How strongly is ²⁴Mg–⁸⁴Kr bound?

Let ρ = r/(4.7 Å) > 0 be the scaled separation in ²⁴Mg–⁸⁴Kr, and u = 1/ρ. At rotational quantum number J, in cm⁻¹,

H = −B d²/dρ² + BJ(J + 1)u² + V, B = 0.04092, V = −105.2u⁶ − 156.9u⁸ + 179.9u¹⁰.

B belongs to the reduced mass 18.65 daltons. V was fitted to counterpoise-corrected CCSD(T) energies in a diffuse triple-zeta basis from 4.0 to 10.5 Å (rms error 4% of the depth), so its coefficients are not the true long-range constants. The rounded numbers define H, whose continuum starts at 0.

Bound the lowest energy E at J = 0, and find the highest J at which H has a negative eigenvalue. All claims are about this model, not about experiment.

Bounds, including the tabulated min U and any figure marked "at least" or "at most", are rounded outwards (lower ones down, upper ones up). The percentages below come from the printed numbers.

V is lowest at u = 1.0180 (r = 4.617 Å), so E ≥ −83.02. The harmonic quantum there is 22.00. For any W(u), H = B(−d/dρ + W)(d/dρ + W) + U at J = 0, with U = V − 0.04092(W² + u² dW/du), so E ≥ min U. The wall 179.9u¹⁰ keeps U bounded below only if W has degree at most 5, with a top coefficient of at most 66.4 in size. With a constant and one power, the bounds and their slack (the distance to the best upper bound below, −72.432723) are:

W | min U | slack/zero-point energy (10.6)
44 − 44u | −81.2 | 83%
44 − 43u² | −79.4 | 66%
43 − 42u³ | −77.6 | 49%
43 − 42u⁴ | −75.7 | 31%
42.5 − 41.5u⁵ | −74.0 | 15%

The best of these has U ≈ −73.912 + 144.345u⁵ − 96.709u⁶ − 156.900u⁸ + 109.426u¹⁰, with minima −73.91 at u = 0 and −73.91 at u = 1.02. Each row below adds the power for which the search found the highest bound (the time is for its last solution alone):

added | W | min U | slack | time
u³ | 38.1904 + 27.245u³ − 64.3224u⁵ | −72.4370 | 0.040% | 200 ms
u | 42.01114 − 7.12017u + 31.94246u³ − 65.7206u⁵ | −72.4354 | 0.025% | 300 ms
u² | 42.04766 − 6.2787u − 2.29u² + 33.6053u³ − 65.97108u⁵ | −72.4352 | 0.023% | 200 ms
u⁴ | −36.13602 + 406.70481u − 857.0193u² + 902.12206u³ − 433.830109u⁴ + 19.271755u⁵ | −72.432803 | 0.00075% | 200 ms

From above, ρ^254 exp(−254ρ) has ⟨uⁿ⟩ = 508ⁿ(508 − n)!/508!. Its kinetic energy is 5.207 and ⟨V⟩ = −108.364 − 165.836 + 196.673, so E ≤ −72.32. With the same exponential, Ritz's method gives −72.4305 with ρ^253 to ρ^256, −72.432720 with ρ^251 to ρ^260 and −72.432723 with ρ^244 to ρ^273. The dissociation energy of ²⁴Mg–⁸⁴Kr thus lies in [72.432723, 72.432803] cm⁻¹, at least 87.2% of the well's depth. The harmonic level, min V plus half the quantum or −72.02, is too high by at least 0.41.

Rotation unbinds the pair once 0.04092J(J + 1) + U/u² ≥ 0 everywhere. With W = 0, V/u² ≥ −82.971, which rules out J ≥ 45. With W = 42.5u − 49u⁵,

U/u² ≈ −75.6509 + 75.2572u⁴ − 156.9000u⁶ + 81.6511u⁸ ≥ −75.7593,

and 0.04092·43·44 = 77.42064 rules out J ≥ 43. At J = 42, 60 powers of ρ give an energy of at most −1.06. So the last bound rotational level of ²⁴Mg–⁸⁴Kr has J = 42.

Gaps and ratios use the printed bounds unless stated. Intermediate decimals and uncertified values are each rounded from full precision. The final lower bound is that of the W with 6 adjustable terms.